# Finding the square that refutes an approximate density matrix: one Si–O σ bond and one lone pair of the molecule O=[SiH]O with its O1–Si bond stretched to 2.05 Å

The molecule H₂O₂Si (SMILES O=[SiH]O, with its heavy atoms numbered from the left), with its O1–Si bond stretched from 1.51 to 2.05 Å. We keep 4 electrons in 3 localized RHF/cc-pVDZ orbitals, and freeze the other 28. Filled in the mean field: 1 = σ(O1–Si), 2 = p(O1). Empty: 3 = σ*(O1–Si).

H = Σ h_pq E_pq + ½ Σ (pq|rs) (E_pq E_rs − δ_qr E_ps), where E_pq = a†_p↑ a_q↑ + a†_p↓ a_q↓. It is defined by these rounded integrals, in millihartree, with h_pq = h_qp and (pq|rs) = (qp|rs) = (rs|pq). Any others are zero.
h11 = −1973, h22 = −2028, h33 = −1676, h12 = 3, h13 = −380, h23 = 2
(11|11) = 518, (11|22) = 465, (11|33) = 486, (22|22) = 717, (22|33) = 544, (33|33) = 536
(12|12) = 26, (13|13) = 142, (23|23) = 26
(11|13) = 43, (22|13) = 177, (22|23) = −2, (33|12) = −2, (33|13) = 123, (33|23) = −1
(12|23) = 17, (13|23) = −2

Proved bounds are rounded outwards. Means, estimates and other approximate numbers below are rounded one at a time, so a list of them can miss its exact total in the last digit, and one that shows as zero may just be small.

Several common approximations to the lowest energy E of 4 electrons aren't the energy of any state, so they can fall below E. When one does, its one- and two-electron density matrices must give a negative mean to some operator that is really nonnegative. The aim is to find a simple one, a square |A|² = A†A, since the same squares are what a rigorous lower bound would need.

## A trial state

H is small enough to diagonalize numerically, so we use the ground state and its energy to choose a short trial state, allowing up to six configurations and 20 determinants in all. For an upper bound, mix these configurations, where |220⟩ means a†_1↑ a†_1↓ a†_2↑ a†_2↓ acting on the vacuum, and so on:
φ1 = |220⟩
φ2 = |022⟩
φ3 = |202⟩
The determinant |220⟩ has the energy −2·1973 − 2·2028 + 518 + 717 + 4·465 − 2·26 = −4959. By the Slater–Condon rules, the lower triangle of ⟨φi|H + 4959|φj⟩ is
φ1: 0
φ2: 142, 928
φ3: 26, 26, 375
Take ψ = 20 φ1 − 3 φ2 − φ3. Then ⟨ψ|H + 4959|ψ⟩ = −9197 and ⟨ψ|ψ⟩ = 410, so E ≤ −4959 − 9197/410 ≤ −4981.4.

## Three approximations

For each excited configuration φk, let v be its matrix element with φ1, d its diagonal element in the matrix above, and s = ⟨φk|φk⟩. Second-order (Epstein–Nesbet) perturbation theory gives it the amplitude −v/d and lowers the energy by v²/d. Treating the excitations as independent solves each 2 × 2 problem with φ1 exactly, which lowers the energy by √((d/2s)² + v²/s) − d/2s. The coupled electron pair approximation CEPA(0) keeps the couplings between the excitations, and solves Σ_l K_kl t_l = −v_k, with K the excited configurations' block of the matrix above. Each excitation then lowers the energy by −v t. We confine all three methods to these configurations, which we picked from the single and double excitations of φ1 in the ground state.

| configuration | v | d | s | second order | independent | CEPA(0) t | −v t |
| --- | --- | --- | --- | --- | --- | --- | --- |
| φ2 | 142 | 928 | 1 | 21.7 | 21.2 | −0.1514 | 21.5 |
| φ3 | 26 | 375 | 1 | 1.8 | 1.8 | −0.059 | 1.5 |

The energies are about −4982.5 from second-order perturbation theory, −4982.0 from independent excitations and −4982.0 from CEPA(0). Diagonalizing gives E ≈ −4981.9 (computed, not proved), so all three are too low. Consider second-order perturbation theory.

## Its density matrices

For u = φ1 + t φk, and E₁ the energy of φ1, ⟨u|H − E₁|u⟩ is 2tv + t²d, which is −v²/d at t = −v/d. So the method's energy is Σ w ⟨u|H|u⟩ for these unnormalized vectors u and weights w, with the amplitudes rounded:
u1 = φ1 − 0.153 φ2, with w = 1
u2 = φ1 − 0.069 φ3, with w = 1
u3 = φ1, with w = −1.02817
The last weight makes Σ w ⟨u|u⟩ = 1. With these rounded amplitudes, taking the means of all one- and two-electron operators by the same rule gives the energy −4982.5 and the occupations (1.953, 1.990, 0.056), after rounding. Only φ1 has a negative weight. So a square can be negative only if it is smaller on the other vectors, taken together, than on φ1, for their lengths.

## The search

Let P_pp = a_p↓ a_p↑ and P_pq = a_q↓ a_p↑ + a_p↓ a_q↑ remove singlet pairs, let R_pq = (√2 a_q↑ a_p↑, a_q↓ a_p↑ + a_q↑ a_p↓, √2 a_q↓ a_p↓) remove a triplet pair, and let S_pq = ½ a_p† σ a_q, with σ the Pauli matrices. Write P12 for P_pq with p = 1 and q = 2, and so on, and sum a vector's square over its components. Squares of the P and R make up the D condition, those of their adjoints the Q condition, and those of the E and S the G condition. In each of the six types P, R, P†, R†, E and S, start from an operator A that annihilates φ1, and an operator B that takes φ1, or another configuration, to the same place as A takes an excited configuration. The mean of |A + cB|² is least at c = −⟨A†B⟩/⟨B†B⟩, where it is ⟨A†A⟩ − ⟨A†B⟩²/⟨B†B⟩. To find such pairs, compute these means for every A that annihilates φ1 and every B of its type that doesn't, apart from the E_pp and S_pp.

The table has all eight pairs with |⟨A†B⟩| > 0.02 and ⟨B†B⟩ > 0.1.

| A | B | ⟨A†A⟩ | ⟨A†B⟩ | ⟨B†B⟩ | least mean |
| --- | --- | --- | --- | --- | --- |
| P33 | P11 | 0.0282 | −0.1530 | 0.9766 | 0.0042 |
| P33 | P22 | 0.0282 | −0.0690 | 0.9952 | 0.0234 |
| P11† | P33† | 0.0234 | −0.1530 | 0.9718 | −0.0007 |
| P22† | P33† | 0.0048 | −0.0690 | 0.9718 | −0.0001 |
| E13 | E31 | 0.0468 | −0.3060 | 1.9437 | −0.0014 |
| E23 | E32 | 0.0095 | −0.1380 | 1.9437 | −0.0003 |
| S13 | S31 | 0.0351 | 0.2295 | 1.4577 | −0.0010 |
| S23 | S32 | 0.0071 | 0.1035 | 1.4577 | −0.0002 |

An operator can take part in several excitations, and then it needs a partner for each. So in each type, take up to ten operators from the leading pairs, and try every set of two to four of them that has an A and a B and is connected by means above 0.02 in size. The best set is the one whose matrix of means ⟨X†Y⟩ has the lowest eigenvalue, after a penalty for each extra operator. Of the ten sets tried, here is the best in each type, unless it has only two operators, with the lower triangle of its matrix of means.

For removing a singlet pair:
P33: 0.0282
P11: −0.1530, 0.9766
P22: −0.0690, 0.0000, 0.9952
Before rounding, its lowest eigenvalue is about −0.0006.

For adding a singlet pair:
P11†: 0.0234
P22†: 0.0000, 0.0048
P33†: −0.1530, −0.0690, 0.9718
Before rounding, its lowest eigenvalue is about −0.0110.

## A negative square

Among the best sets of each type, the most negative eigenvalue is about −0.0110, and comes from adding a singlet pair. Rounding its eigenvector gives the square
|P11† + 0.98 P22† + 0.22 P33†|²
Its matrix elements ⟨u|·|u⟩ in u1, u2 and u3 are about 0.00449, 0.02322 and 0.04840. With their weights these add up to about −0.02205, and exact arithmetic confirms that the sum is negative. In ψ, which is a real state, the same square has the mean 0.00043.

## Result

So it is proved that no state, pure or mixed, has these density matrices: they break the Q condition. The lowest eigenvalues of the whole D, Q and G matrices, in these operators, are about −0.0006, −0.0110 and −0.0013. Imposing all three conditions and minimizing gives a lower bound of about −4981.9 (computed, not proved), which rules out the approximate energy too, by 0.6.

# The same method for the π and unpaired electrons of the radical [CH]=C1CO1 with its C3–O bond stretched to 1.60 Å

The radical C₃H₃O (SMILES [CH]=C1CO1, with its heavy atoms numbered from the left), with its C3–O bond stretched from 1.42 to 1.60 Å. Bond lengths in Å: C1–C2 1.27. We keep 5 electrons in 4 localized ROHF/6-31G orbitals of the doublet, and freeze the other 24. Filled in the mean field: 1 = p(O), 2 = π(C1–C2). Half filled: 3 = sp(C1). Empty: 4 = π*(C1–C2).

H = Σ h_pq E_pq + ½ Σ (pq|rs) (E_pq E_rs − δ_qr E_ps), where E_pq = a†_p↑ a_q↑ + a†_p↓ a_q↓. It is defined by these rounded integrals, in millihartree, with h_pq = h_qp and (pq|rs) = (qp|rs) = (rs|pq). Any others are zero.
h11 = −2025, h22 = −1834, h33 = −1674, h44 = −1531, h12 = −87, h14 = −17, h24 = 54
(11|11) = 742, (11|22) = 269, (11|33) = 227, (11|44) = 317, (22|22) = 473, (22|33) = 415, (22|44) = 475, (33|33) = 547, (33|44) = 417, (44|44) = 504
(12|12) = 7, (13|13) = 2, (14|14) = 37, (23|23) = 18, (24|24) = 138, (34|34) = 18
(11|12) = 14, (11|14) = 108, (11|24) = −67, (22|12) = −1, (22|14) = −42, (22|24) = −2, (33|12) = −18, (33|14) = −37, (33|24) = 89, (44|12) = 4, (44|14) = −36, (44|24) = −20
(12|24) = −29, (13|23) = −3, (13|34) = −3, (14|24) = −9, (23|34) = 16

Several common approximations to the lowest energy E of 5 electrons aren't the energy of any state, so they can fall below E.

## A trial state

H is small enough to diagonalize numerically, so we use the ground state and its energy to choose a short trial state, allowing up to six configurations and 20 determinants in all. For an upper bound, mix these configurations, where |22↑0⟩ means a†_1↑ a†_1↓ a†_2↑ a†_2↓ a†_3↑ acting on the vacuum, and so on:
φ1 = |22↑0⟩
φ2 = |20↑2⟩
φ3 = |2↑↑↓⟩ − 2|2↑↓↑⟩ + |2↓↑↑⟩
φ4 = |↑↓↑2⟩ − |↓↑↑2⟩
φ5 = |02↑2⟩
The determinant |22↑0⟩ has the energy −2·2025 − 2·1834 − 1674 + 742 + 473 + 4·269 + 2·227 + 2·415 − 2·7 − 2 − 18 = −5851. By the Slater–Condon rules, the lower triangle of ⟨φi|H + 5851|φj⟩ is
φ1: 0
φ2: 138, 773
φ3: −48, 48, 1626
φ4: 18, −145, 9, 1786
φ5: 37, 7, 0, −175, 1676
Take ψ = 100 φ1 − 18 φ2 + 3 φ3 − 3 φ4 − 2 φ5. Then ⟨ψ|H + 5851|ψ⟩ = −285938 and ⟨ψ|ψ⟩ = 10400, so E ≤ −5851 − 285938/10400 ≤ −5878.4.

## Three approximations

| configuration | v | d | s | second order | independent | CEPA(0) t | −v t |
| --- | --- | --- | --- | --- | --- | --- | --- |
| φ2 | 138 | 773 | 1 | 24.64 | 23.90 | −0.185685 | 25.62 |
| φ3 | −48 | 1626 | 6 | 1.42 | 1.41 | 0.0352 | 1.69 |
| φ4 | 18 | 1786 | 2 | 0.18 | 0.18 | −0.028 | 0.50 |
| φ5 | 37 | 1676 | 1 | 0.82 | 0.82 | −0.0242 | 0.90 |

The energies are about −5878.1 from second-order perturbation theory, −5877.3 from independent excitations and −5879.7 from CEPA(0). Diagonalizing gives E ≈ −5878.8 (computed, not proved), so one of them is too low. Consider CEPA(0).

## Its density matrices

The linear equations make ⟨u|H − E₁|u⟩ stationary, for u = φ1 + Σ t φ and E₁ the energy of φ1, and its value is then Σ v t. So the method's energy is Σ w ⟨u|H|u⟩ for these unnormalized vectors u and weights w, with the amplitudes rounded:
u1 = φ1 − 0.186 φ2 + 0.035 φ3 − 0.028 φ4 − 0.024 φ5, with w = 1
u2 = φ1, with w = −0.04409
With these rounded amplitudes, taking the means of all one- and two-electron operators by the same rule gives the energy −5879.7 and the occupations (1.997, 1.922, 1.000, 0.081), after rounding. Only φ1 has a negative weight. So a square can be negative only if it is smaller on u1 than on φ1, for their lengths.

## The search

Of the 22 pairs with |⟨A†B⟩| > 0.02 and ⟨B†B⟩ > 0.1, the table has the eight with the largest ⟨A†B⟩²/⟨B†B⟩, taking at most two of each type.

| A | B | ⟨A†A⟩ | ⟨A†B⟩ | ⟨B†B⟩ | least mean |
| --- | --- | --- | --- | --- | --- |
| P34 | P23 | 0.04776 | −0.12453 | 0.96829 | 0.0317 |
| P44 | P22 | 0.03674 | −0.18600 | 0.95649 | 0.0006 |
| P22† | P44† | 0.0346 | −0.1860 | 0.9559 | −0.0016 |
| P23† | P34† | 0.0464 | −0.1245 | 0.9669 | 0.0304 |
| R23† | R34† | 0.1098 | −0.1245 | 2.8714 | 0.1044 |
| E23 | E43 | 0.0464 | −0.1245 | 0.9669 | 0.0304 |
| E24 | E42 | 0.0708 | −0.3720 | 1.9118 | −0.0016 |
| S24 | S42 | 0.05675 | 0.27900 | 1.43754 | 0.0026 |

Of the 40 sets tried, here is the best in each type, unless it has only two operators, with the lower triangle of its matrix of means.

For removing a singlet pair:
P44: 0.0367
P11: −0.0240, 0.9979
P22: −0.1860, 0.0045, 0.9565
P12: 0.0560, 0.0104, 0.0013, 1.9223
Before rounding, its lowest eigenvalue is about −0.0016.

For moving an electron:
E24: 0.0708
E41: 0.0560, 1.9192
E42: −0.3720, 0.0000, 1.9118
Before rounding, its lowest eigenvalue is about −0.0031.

For moving an electron with a spin matrix:
S14: 0.0020
S24: −0.0088, 0.0567
S41: 0.0360, −0.0420, 1.4394
S42: −0.0420, 0.2790, 0.0000, 1.4375
Before rounding, its lowest eigenvalue is about −0.0002.

## A negative square

Among the best sets of each type, the most negative eigenvalue is about −0.0031, and comes from moving an electron. Rounding its eigenvector gives the square
|E24 − 0.03 E41 + 0.19 E42|²
Its matrix elements ⟨u|·|u⟩ in u1 and u2 are about 0.000047 and 0.074000. With their weights these add up to about −0.00322, and exact arithmetic confirms that the sum is negative. In ψ, which is a real state, the same square has the mean 0.00020.

## Result

So it is proved that no state, pure or mixed, has these density matrices: they break the G condition. The lowest eigenvalues of the whole D, Q and G matrices, in these operators, are about −0.0016, −0.0017 and −0.0032. Imposing all three conditions and minimizing gives a lower bound of about −5880.1 (computed, not proved), which is 0.4 below the approximate energy. So these squares rule out the method's density matrices, but this bound doesn't rule out its energy.

# The same method for 5 electrons in 5 orbitals of the radical [N]=[SiH2]

The radical H₂NSi (SMILES [N]=[SiH2]). It lies in the yz plane. Bond lengths in Å: N–Si 1.61. We keep 5 electrons in 5 localized ROHF/6-31G* orbitals of the doublet, and freeze the other 18. Filled in the mean field: 1 = sp(N), 2 = πx(N–Si). Half filled: 3 = py(N). Empty: 4 = πx*(N–Si), 5 = outer σ(N–Si). Outer orbitals lie beyond the valence shells.

H = Σ h_pq E_pq + ½ Σ (pq|rs) (E_pq E_rs − δ_qr E_ps), where E_pq = a†_p↑ a_q↑ + a†_p↓ a_q↓. It is defined by these rounded integrals, in units of 10 millihartree, with h_pq = h_qp and (pq|rs) = (qp|rs) = (rs|pq). Any others are zero.
h11 = −284, h22 = −224, h33 = −250, h44 = −165, h55 = −136, h15 = 48, h24 = −58
(11|11) = 75, (11|22) = 49, (11|33) = 59, (11|44) = 39, (11|55) = 60, (22|22) = 47, (22|33) = 48, (22|44) = 39, (22|55) = 41, (33|33) = 62, (33|44) = 38, (33|55) = 49, (44|44) = 38, (44|55) = 33, (55|55) = 52
(12|12) = 5, (13|13) = 8, (14|14) = 4, (15|15) = 13, (23|23) = 2, (24|24) = 12, (25|25) = 2, (34|34) = 1, (35|35) = 2, (45|45) = 1
(11|15) = −18, (11|24) = 19, (22|15) = −9, (22|24) = 11, (33|15) = −14, (33|24) = 15, (44|15) = −7, (44|24) = 4, (55|15) = −12, (55|24) = 14
(12|14) = 4, (12|45) = −1, (13|35) = −2, (14|25) = −1, (14|45) = −1, (15|24) = −7, (23|34) = 1, (25|45) = 1

Several common approximations to the lowest energy E of 5 electrons aren't the energy of any state, so they can fall below E.

## A trial state

H is small enough to diagonalize numerically, so we use the ground state and its energy to choose a short trial state, allowing up to six configurations and 20 determinants in all. For an upper bound, mix these configurations, where |2↑↑↓0⟩ means a†_1↑ a†_1↓ a†_2↑ a†_3↑ a†_4↓ acting on the vacuum, and so on:
φ1 = |22↑00⟩
φ2 = |20↑20⟩
φ3 = |02↑02⟩
φ4 = |↑↑↑↓↓⟩ − 2|↑↓↑↑↓⟩ + |↑↓↑↓↑⟩ + |↓↑↑↑↓⟩ − 2|↓↑↑↓↑⟩ + |↓↓↑↑↑⟩
φ5 = 2|2↑↑↓0⟩ − |2↑↓↑0⟩ − |2↓↑↑0⟩
φ6 = |02↑20⟩
The determinant |22↑00⟩ has the energy −2·284 − 2·224 − 250 + 75 + 47 + 4·49 + 2·59 + 2·48 − 2·5 − 8 − 2 = −754. By the Slater–Condon rules, the lower triangle of ⟨φi|H + 754|φj⟩ is
φ1: 0
φ2: 12, 52
φ3: 13, 0, 233
φ4: −42, −36, −36, 1836
φ5: −6, 18, 0, −12, 171
φ6: 4, 5, 1, 6, 12, 112
Take ψ = 200 φ1 − 43 φ2 − 10 φ3 + 4 φ4 + 11 φ5 − 6 φ6. Then ⟨ψ|H + 754|ψ⟩ = −190045 and ⟨ψ|ψ⟩ = 42903, so E ≤ −754 − 190045/42903 ≤ −758.42.

## Three approximations

| configuration | v | d | s | second order | independent | CEPA(0) t | −v t |
| --- | --- | --- | --- | --- | --- | --- | --- |
| φ2 | 12 | 52 | 1 | 2.769 | 2.636 | −0.2374 | 2.849 |
| φ3 | 13 | 233 | 1 | 0.725 | 0.723 | −0.0529 | 0.688 |
| φ4 | −42 | 1836 | 12 | 0.961 | 0.955 | 0.017705 | 0.744 |
| φ5 | −6 | 171 | 6 | 0.211 | 0.209 | 0.0636 | 0.382 |
| φ6 | 4 | 112 | 1 | 0.143 | 0.143 | −0.0324 | 0.130 |

The energies are about −758.81 from second-order perturbation theory, −758.67 from independent excitations and −758.79 from CEPA(0). Diagonalizing gives E ≈ −758.63 (computed, not proved), so all three are too low. Consider CEPA(0).

## Its density matrices

The linear equations make ⟨u|H − E₁|u⟩ stationary, for u = φ1 + Σ t φ and E₁ the energy of φ1, and its value is then Σ v t. So the method's energy is Σ w ⟨u|H|u⟩ for these unnormalized vectors u and weights w, with the amplitudes rounded:
u1 = φ1 − 0.237 φ2 − 0.053 φ3 + 0.018 φ4 + 0.064 φ5 − 0.032 φ6, with w = 1
u2 = φ1, with w = −0.088466
With these rounded amplitudes, taking the means of all one- and two-electron operators by the same rule gives the energy −758.79 and the occupations (1.988, 1.859, 1.000, 0.143, 0.010), after rounding. Only φ1 has a negative weight. So a square can be negative only if it is smaller on u1 than on φ1, for their lengths.

## The search

Of the 42 pairs with |⟨A†B⟩| > 0.02 and ⟨B†B⟩ > 0.1, the table has the eight with the largest ⟨A†B⟩²/⟨B†B⟩, taking at most two of each type.

| A | B | ⟨A†A⟩ | ⟨A†B⟩ | ⟨B†B⟩ | least mean |
| --- | --- | --- | --- | --- | --- |
| P24 | P22 | 0.04474 | −0.19200 | 0.91537 | 0.0045 |
| P44 | P22 | 0.0572 | −0.2370 | 0.9154 | −0.0042 |
| P22† | P44† | 0.05617 | −0.23700 | 0.91434 | −0.0053 |
| P24† | P44† | 0.0427 | 0.1920 | 0.9143 | 0.0024 |
| R23† | R34† | 0.2235 | −0.3385 | 2.7611 | 0.1820 |
| E24 | E42 | 0.15503 | −0.47400 | 1.87138 | 0.0350 |
| E34 | E32 | 0.0960 | −0.1920 | 0.9173 | 0.0558 |
| S24 | S42 | 0.0878 | 0.3555 | 1.3751 | −0.0041 |

Of the 70 sets tried, here is the best in each type, unless it has only two operators, with the lower triangle of its matrix of means.

For removing a singlet pair:
P44: 0.0572
P24: 0.0455, 0.0447
P22: −0.2370, −0.1920, 0.9154
Before rounding, its lowest eigenvalue is about −0.0053.

For moving an electron:
E15: 0.0115
E24: −0.0313, 0.1550
E42: 0.1080, −0.4740, 1.8714
E51: −0.1060, 0.1080, −0.0313, 1.9904
Before rounding, its lowest eigenvalue is about −0.0003.

## A negative square

Among the best sets of each type, the most negative eigenvalue is about −0.0053, and comes from removing a singlet pair. Rounding its eigenvector gives the square
|P44 + 0.39 P24 + 0.34 P22|²
Its matrix elements ⟨u|·|u⟩ in u1 and u2 are about 0.00346 and 0.11560. With their weights these add up to about −0.00677, and exact arithmetic confirms that the sum is negative. In ψ, which is a real state, the same square has the mean 0.00591.

## Result

So it is proved that no state, pure or mixed, has these density matrices: they break the D condition. The lowest eigenvalues of the whole D, Q and G matrices, in these operators, are about −0.0062, −0.0067 and −0.0121. Imposing all three conditions and minimizing gives a lower bound of about −759.12 (computed, not proved), which is 0.33 below the approximate energy. So these squares rule out the method's density matrices, but this bound doesn't rule out its energy.